A one-dimensional cluster A₂B₂ with contact forces

The real line holds two bosons A of mass 5 and two bosons B of mass 2. H = Σpᵢ²/2mᵢ + Σgᵢⱼδ(xᵢ − xⱼ) over six pairs (ħ = 1), where g(AA) = −1, g(AB) = −2 and g(BB) = 1. Is A₂B₂ stable, and where is the bottom E of its spectrum?

Decimal bounds, including those on the margin of stability, are rounded outwards (lower ones down, upper ones up). Percentages come from the printed bounds.

A pair of reduced mass μ has the cusp exp(−κ|x|), with κ = −μg: κ(AA) = 1 × 5/2 = 5/2, κ(AB) = 2 × 10/7 = 20/7 and κ(BB) = −1 × 1 = −1. So A₂ is bound at −½ × 5/2 × 1 = −5/4 and AB is bound at −½ × 20/7 × 2 = −20/7.

Hall–Post: the internal kinetic energy is the sum of the pairs' relative ones with weights (mᵢ + mⱼ)/14, and each weight divides that pair's energy. Dropping the BB repulsion leaves E ≥ −(5/4)/(5/7) − 4 × (20/7)/(1/2) = −689/28 ≥ −24.6072.

Barta: E is at least the least Hψ/ψ of any positive ψ. The product ψ of the six cusps cancels every δ, and decays in each gap at the rate a = Σκ of the pairs spanning it. With vᵢ = −∂ᵢ ln ψ/mᵢ, the four orderings up to reflection have
ordering | a | v | Hψ/ψ = −Σ½mv² | probability
AABB | 115/14, 80/7, 33/7 | −23/14, −9/14, 47/14, 33/14 | −2645/392 − 405/392 − 2209/196 − 1089/196 = −689/28 | 0.2263
ABAB | 115/14, 101/14, 33/7 | −23/14, 1/2, 1/2, 33/14 | −2645/392 − 1/4 − 5/8 − 1089/196 = −369/28 | 0.3585
ABBA | 115/14, 101/14, 115/14 | −23/14, 1/2, −1/2, 23/14 | −2645/392 − 1/4 − 1/4 − 2645/392 = −2743/196 | 0.1029
BAAB | 33/7, 101/14, 33/7 | −33/14, −1/2, 1/2, 33/14 | −1089/196 − 5/8 − 5/8 − 1089/196 = −2423/196 | 0.3123
The least value, in AABB, proves E ≥ −689/28 ≥ −24.6072. The probabilities go as 1/Πa, halved for ABBA and BAAB with no separate mirror image, and averaging with their unrounded values gives E ≤ −15.5938.

The v need not be a gradient. Squaring ∂ᵢ + mᵢvᵢ proves E ≥ −max Σ½mv² whenever the separation speeds of two neighbours, before and after their exchange, add up to at least −2g: 2 for AA, 4 for AB and −2 for BB. The optimum rounds to this, with v reversed and negated in mirror images.
ordering | v | Σ½mv²
AABB | −1.41, −0.41, 2.76, 1.76 | 16.1057
ABAB | −1.8, −0.03, 0.8, 2.53 | 16.1018
ABBA | −1.77, 0.5, −0.5, 1.77 | 16.1645
BAAB | −2.73, −0.5, 0.5, 2.73 | 16.1558
In AABB, for instance, AA has 2 × 1 = 2, AB has 3.17 + 0.83 = 4 with ABAB and BB has 2 × (−1) = −2. Hence E ≥ −16.1645.

For an upper bound, let the rate in a gap depend freely on the two groups that it separates: a = 8.3 for A–AB₂, 4.9 for B–A₂B, 10.5 for A₂–B₂ and 8 for AB–AB.
ordering | probability, rounded to sum to 1 | v | Σ½mv² | contacts Σga
AABB | 0.2624 | −1.66, −0.44, 2.8, 2.45 | 21.22 | −8.3 − 21 + 4.9 = −24.4
ABAB | 0.3444 | −1.66, 0.15, 0.62, 2.45 | 13.88 | −16.6 − 16 − 9.8 = −42.4
ABBA | 0.1016 | −1.66, 0.15, −0.15, 1.66 | 13.82 | −16.6 + 8 − 16.6 = −25.2
BAAB | 0.2916 | −2.45, −0.62, 0.62, 2.45 | 13.93 | −9.8 − 8 − 9.8 = −27.6
The unrounded entries give E ≤ −15.8021, and sums of 3, 8 and 24 such functions, with identical particles told apart and then symmetrized, give −15.8554, −15.9148 and −15.9295 (1.6 s).

Against E ≤ −15.9295, relative gaps are 54% for Hall–Post, 54% for Barta and 1.2% for the unrounded v, whose bound is −16.1231 (10 ms). Dropping the BB repulsion lowers that to −18.309. Uncertified, the optimum's multipliers (and the trial state) give probability 0.321 (0.345) to ABAB, 0.321 (0.285) to AABB and 0.265 (0.276) to BAAB, the trial state's three likeliest orderings, while ⟨δ⟩ is 4.37 (4.46) for AA, 3.72 (3.68) for AB and 1.86 (2.01) for BB.

The same bound on the fragments gives thresholds of at least −9.4060 for B + A₂B, −40/7 for AB + AB, at least −4.7580 for A + AB₂ and −5/4 for A₂ + B₂. So A₂B₂ is stable, by at least 6.5235, or about 41% of |E|.